Ground state of 6 logarithmic charges on the half-line x > −2 beside 2 fixed charges

6 classical unit charges move on the half-line x > −2, with the pair energy −ln|x − x′|. Each also has the energy U(x) = x − ln|x + 2| − 5 ln|x|, from a uniform field, a charge 1 fixed at −2 and a charge 5 fixed at 0. Find the lowest energy E₀, and how many charges lie on each side of 0.

Bounds, including the cost of any other n, are rounded outwards (lower ones down, upper ones up). Gaps come from the printed bounds.

With the order fixed, and the number n of charges left of 0, every term is convex, so the energy lies above its tangent plane and a stationary point is that sector's minimum. Following Stieltjes, let y = Π(x − x_i). The force on x_i from the other mobile charges is y″/(2y′), and must equal U′ = 1 − 1/(x + 2) − 5/x. So (x² + 2x)y″ + (−2x² + 8x + 20)y′ vanishes at all 6 zeros of y, and is a multiple of y. The leading power fixes the factor as −12x + λ, with λ still free.

Moving −12xy to the left leaves a tridiagonal eigenvalue problem for λ:
1 ↦ 12x
x ↦ 10x² + 8x + 20
x² ↦ 8x³ + 18x² + 44x
x³ ↦ 6x⁴ + 30x³ + 72x²
x⁴ ↦ 4x⁵ + 44x⁴ + 104x³
x⁵ ↦ 2x⁶ + 60x⁵ + 140x⁴
x⁶ ↦ 78x⁶ + 180x⁵
The leading minors of λ minus this matrix, by the three-term recursion, are
λ
λ² − 8λ − 240
λ³ − 26λ² − 536λ + 4320
λ⁴ − 56λ³ − 332λ² + 25008λ + 8640
λ⁵ − 100λ⁴ + 1508λ³ + 55840λ² − 757248λ − 3075840
λ⁶ − 160λ⁵ + 6948λ⁴ − 3280λ³ − 3921728λ² + 28354560λ + 179712000
λ⁷ − 238λ⁶ + 19068λ⁵ − 509224λ⁴ − 4208768λ³ + 314146944λ² − 1759334400λ − 12910233600

The last has 7 real roots. Each gives a y with a different n, as isolating its zeros in interval arithmetic shows, so every sector is covered. Σx and E use the unrounded zeros.
λ | Σx | zeros | n | E, at least
−21.103 | 49.551 | 2.524, 4.221, 6.24, 8.706, 11.813, 16.046 | 0 | −46.4840
−4.167 | 41.083 | −1.773, 3.29, 5.39, 7.891, 11.019, 15.266 | 1 | −49.561455
13.242 | 32.379 | −1.855, −1.497, 4.308, 6.927, 10.108, 14.388 | 2 | −48.3012
31.56 | 23.22 | −1.894, −1.645, −1.242, 5.655, 8.996, 13.351 | 3 | −42.8795
51.148 | 13.426 | −1.918, −1.726, −1.429, −1.027, 7.479, 12.047 | 4 | −33.2635
72.26 | 2.87 | −1.934, −1.78, −1.544, −1.233, −0.853, 10.213 | 5 | −19.2808
95.06 | −8.53 | −1.945, −1.818, −1.623, −1.368, −1.062, −0.714 | 6 | −0.6169
Each sector attains its E, so −49.561455 ≤ E₀ ≤ −49.561454, with n = 1. Any other n costs at least 1.2 more. For n = 1, y ≈ x⁶ − 41.08x⁵ + 614.0x⁴ − 3971x³ + 8976x² + 8693x − 41726.

Cluster bounds, for comparison. Averaging over all subsets of m charges, E is 30/(m(m − 1)) times the mean energy of a subset in the weaker field tU, with t = (m − 1)/5. The same equation gives a subset's minimum. The last column is the gap per pair, relative to the unit coupling.
m | t | best positions | minimum | factor | lower bound | gap
2 | 1/5 | −1.765, 10.09 | −3.89629 | 15 | −58.445 | 59%
3 | 2/5 | −1.769, 5.619, 12.574 | −10.98720 | 5 | −54.936 | 36%
4 | 3/5 | −1.771, 4.295, 8.229, 13.866 | −21.01265 | 5/2 | −52.532 | 20%
5 | 4/5 | −1.772, 3.662, 6.397, 9.87, 14.687 | −33.88482 | 3/2 | −50.828 | 8.4%